A sum of squares for a p-wave superconductor on a triangle with a tail

The c are fermion operators, and n = c†c. The number of particles is free. Enclose the lowest eigenvalue E₀ of
  (a) H = −2n₁ − 2n₂ − n₄ + (c₂c₁ + 2c₃c₁ + 2c₃c₂ + 2c₄c₃ + 2c†₁c₂ + 2c†₁c₃ + 2c†₂c₃ − 2c†₃c₄ + h.c.)
  (b) H = (2c₂c₁ + c₃c₁ + c₃c₂ + c₄c₃ + 2c†₁c₂ + c†₁c₃ + c†₂c₃ − c†₃c₄ + h.c.)

Bounds are rounded outwards (lower ones down, upper ones up). Unless stated otherwise, percentages come from the rounded numbers as printed.

(a) The aim is to write the energy as a constant plus squares A†A, whose means cannot be negative. H is unchanged by complex conjugation. Average the ground state over the group that this generates, and write ≃ between operators that then have equal means. Then H ≃ −2n₁ − 2n₂ − n₄ + 2c₂c₁ + 4c₃c₁ + 4c₃c₂ + 4c₄c₃ + 4c†₁c₂ + 4c†₁c₃ + 4c†₂c₃ − 4c†₃c₄. Take
  A₁ = 6c₁ + 7c₂ + 10c₃ − 5c₄ − 10c†₁ + 10c†₃ + 10c†₄
    A₁†A₁ = 300 − 64n₁ + 49n₂ − 75n₄ + (70c₂c₁ + 160c₃c₁ + 10c₄c₁ + 70c₃c₂ + 70c₄c₂ + 150c₄c₃ + 42c†₁c₂ + 160c†₁c₃ + 70c†₁c₄ + 70c†₂c₃ − 35c†₂c₄ − 150c†₃c₄ + h.c.) ≃ 300 − 64n₁ + 49n₂ − 75n₄ + 140c₂c₁ + 320c₃c₁ + 20c₄c₁ + 140c₃c₂ + 140c₄c₂ + 300c₄c₃ + 84c†₁c₂ + 320c†₁c₃ + 140c†₁c₄ + 140c†₂c₃ − 70c†₂c₄ − 300c†₃c₄
  A₂ = 2c₁ + 3c₂ − 11c†₁ + 11c†₂ − 5c†₄
    A₂†A₂ = 267 − 117n₁ − 112n₂ − 25n₄ + (55c₂c₁ − 10c₄c₁ − 15c₄c₂ + 127c†₁c₂ − 55c†₁c₄ + 55c†₂c₄ + h.c.) ≃ 267 − 117n₁ − 112n₂ − 25n₄ + 110c₂c₁ − 20c₄c₁ − 30c₄c₂ + 254c†₁c₂ − 110c†₁c₄ + 110c†₂c₄
  A₃ = 2c₁ + 3c₂ + 5c₃ − 3c₄ − 8c†₂ + 5c†₃
    A₃†A₃ = 89 + 4n₁ − 55n₂ + 9n₄ − (16c₂c₁ − 10c₃c₁ − 55c₃c₂ + 24c₄c₂ − 15c₄c₃ − 6c†₁c₂ − 10c†₁c₃ + 6c†₁c₄ − 55c†₂c₃ + 9c†₂c₄ + 15c†₃c₄ + h.c.) ≃ 89 + 4n₁ − 55n₂ + 9n₄ − 32c₂c₁ + 20c₃c₁ + 110c₃c₂ − 48c₄c₂ + 30c₄c₃ + 12c†₁c₂ + 20c†₁c₃ − 12c†₁c₄ + 110c†₂c₃ − 18c†₂c₄ − 30c†₃c₄
Let W = A₁†A₁ + A₂†A₂ + 2A₃†A₃, and compare it with the energy term by term:
operator | coefficient in W | in 90H
c†₁c₂ | 84 + 254 + 2·12 = 362 | 360
c†₁c₃ | 320 + 2·20 = 360 | 360
c†₂c₃ | 140 + 2·110 = 360 | 360
c†₃c₄ | −300 + 2·(−30) = −360 | −360
c₂c₁ | 140 + 110 + 2·(−32) = 186 | 180
c₃c₁ | 320 + 2·20 = 360 | 360
c₃c₂ | 140 + 2·110 = 360 | 360
c₄c₃ | 300 + 2·30 = 360 | 360
n₁ | −64 − 117 + 2·4 = −173 | −180
n₂ | 49 − 112 + 2·(−55) = −173 | −180
n₄ | −75 − 25 + 2·9 = −82 | −90
c†₁c₄ | 140 − 110 + 2·(−12) = 6 | 0
c₄c₁ | 20 − 20 = 0 | 0
c†₂c₄ | −70 + 110 + 2·(−18) = 4 | 0
c₄c₂ | 140 − 30 + 2·(−48) = 14 | 0
1 | 300 + 267 + 2·89 = 745 | 0
So 90H ≃ W − 745 − 7n₁ − 7n₂ − 8n₄ − 6c₂c₁ − 14c₄c₂ − 2c†₁c₂ − 6c†₁c₄ − 4c†₂c₄. As ⟨W⟩ ≥ 0 and products of n's have means in [0, 1] and the other terms in [−½, ½], E₀ ≥ (−745 − 7 − 7 − 8 − 3 − 7 − 1 − 3 − 2)/90 = −87/10 = −8.7.

For an upper bound, take the state (unnormalized; a ket lists its sites' occupations, and its own creation operators stand in the order of those sites):
  |1000⟩ − |0100⟩ − |0010⟩ − |0001⟩ + 2|1110⟩ + 7|1101⟩ − 4|1011⟩ + 5|0111⟩ on sites 1, 2, 3 and 4, with ⟨c†₁c₂⟩ = −3/14, ⟨c†₁c₃⟩ = −18/49, ⟨c†₂c₃⟩ = −27/98, ⟨c†₃c₄⟩ = 15/98, ⟨c₂c₁⟩ = ⟨c₄c₃⟩ = −9/98, ⟨c₃c₁⟩ = 3/49, ⟨c₃c₂⟩ = −3/98, ⟨n₁⟩ = 5/7, ⟨n₂⟩ = 79/98, ⟨n₄⟩ = 13/14
This gives 4·(−3/14) + 4·(−18/49) + 4·(−27/98) − 4·(15/98) = −198/49 from the hopping, 6·(−9/98) + 4·(3/49) + 4·(−3/98) = −3/7 from the pairing and −2·(5/7) − 2·(79/98) − 13/14 = −389/98 from the site terms. So ⟨H⟩ = −827/98 ≤ −8.4387.

Hence −8.7 ≤ E₀ ≤ −8.4387, a gap of 5.8% of the energy that the trial state gains by hopping and pairing (4.469). Numerically (uncertified) E₀ ≈ −8.4823, so the lower bound has 83% of the slack. Of the unrounded lower bound's slack in the ground state, in shares rounded to add up, the squares in turn hold 2%, 3%, under 1%, and the leftover terms 95%.

(b) Average as before. Then H ≃ 4c₂c₁ + 2c₃c₁ + 2c₃c₂ + 2c₄c₃ + 4c†₁c₂ + 2c†₁c₃ + 2c†₂c₃ − 2c†₃c₄. Take
  A₁ = 6c₁ + 7c₂ + 4c₃ − 2c₄ − 6c†₁ + 3c†₂ + 4c†₃ + 2c†₄
    A₁†A₁ = 65 + 40n₂ + (60c₂c₁ + 48c₃c₁ + 16c₃c₂ + 20c₄c₂ + 16c₄c₃ + 60c†₁c₂ + 48c†₁c₃ + 16c†₂c₃ − 20c†₂c₄ − 16c†₃c₄ + h.c.) ≃ 65 + 40n₂ + 120c₂c₁ + 96c₃c₁ + 32c₃c₂ + 40c₄c₂ + 32c₄c₃ + 120c†₁c₂ + 96c†₁c₃ + 32c†₂c₃ − 40c†₂c₄ − 32c†₃c₄
  A₂ = 3c₁ − 5c₃ + 5c₄ − 3c†₁ + 10c†₂ − 5c†₃ − 5c†₄
    A₂†A₂ = 159 − 100n₂ + (30c₂c₁ − 30c₃c₁ + 50c₃c₂ − 50c₄c₂ + 50c₄c₃ + 30c†₁c₂ − 30c†₁c₃ + 50c†₂c₃ + 50c†₂c₄ − 50c†₃c₄ + h.c.) ≃ 159 − 100n₂ + 60c₂c₁ − 60c₃c₁ + 100c₃c₂ − 100c₄c₂ + 100c₄c₃ + 60c†₁c₂ − 60c†₁c₃ + 100c†₂c₃ + 100c†₂c₄ − 100c†₃c₄
Let W = 5A₁†A₁ + 2A₂†A₂:
operator | in W | in 180H
c†₁c₂ | 5·120 + 2·60 = 720 | 720
c†₁c₃ | 5·96 + 2·(−60) = 360 | 360
c†₂c₃ | 5·32 + 2·100 = 360 | 360
c†₃c₄ | 5·(−32) + 2·(−100) = −360 | −360
c₂c₁ | 5·120 + 2·60 = 720 | 720
c₃c₁ | 5·96 + 2·(−60) = 360 | 360
c₃c₂ | 5·32 + 2·100 = 360 | 360
c₄c₃ | 5·32 + 2·100 = 360 | 360
n₂ | 5·40 + 2·(−100) = 0 | 0
c†₂c₄ | 5·(−40) + 2·100 = 0 | 0
c₄c₂ | 5·40 + 2·(−100) = 0 | 0
1 | 5·65 + 2·159 = 643 | 0
So 180H ≃ W − 643. As ⟨W⟩ ≥ 0, E₀ ≥ −643/180 ≥ −3.5723.

For an upper bound, take the state:
  5|1000⟩ − 7|0100⟩ + 5|0010⟩ + 3|0001⟩ − 7|1110⟩ − 2|1101⟩ − 3|1011⟩ + 2|0111⟩ on sites 1, 2, 3 and 4, with ⟨c†₁c₂⟩ = ⟨c₂c₁⟩ = −41/174, ⟨c†₁c₃⟩ = ⟨c†₃c₄⟩ = 1/6, ⟨c†₂c₃⟩ = ⟨c₃c₂⟩ = ⟨c₄c₃⟩ = −1/6, ⟨c₃c₁⟩ = −1/3
This gives 4·(−41/174) + 2·(−1/6) = −37/29 from the hopping and 4·(−41/174) + 2·(−1/3) + 4·(−1/6) = −66/29 from the pairing. So ⟨H⟩ = −103/29 ≤ −3.5517.

Hence −3.5723 ≤ E₀ ≤ −3.5517, a gap of 0.58% of the energy that the trial state gains by hopping and pairing (3.552). Numerically E₀ ≈ −3.5576, so the lower bound has 71% of the slack. The squares hold 31%, 69%.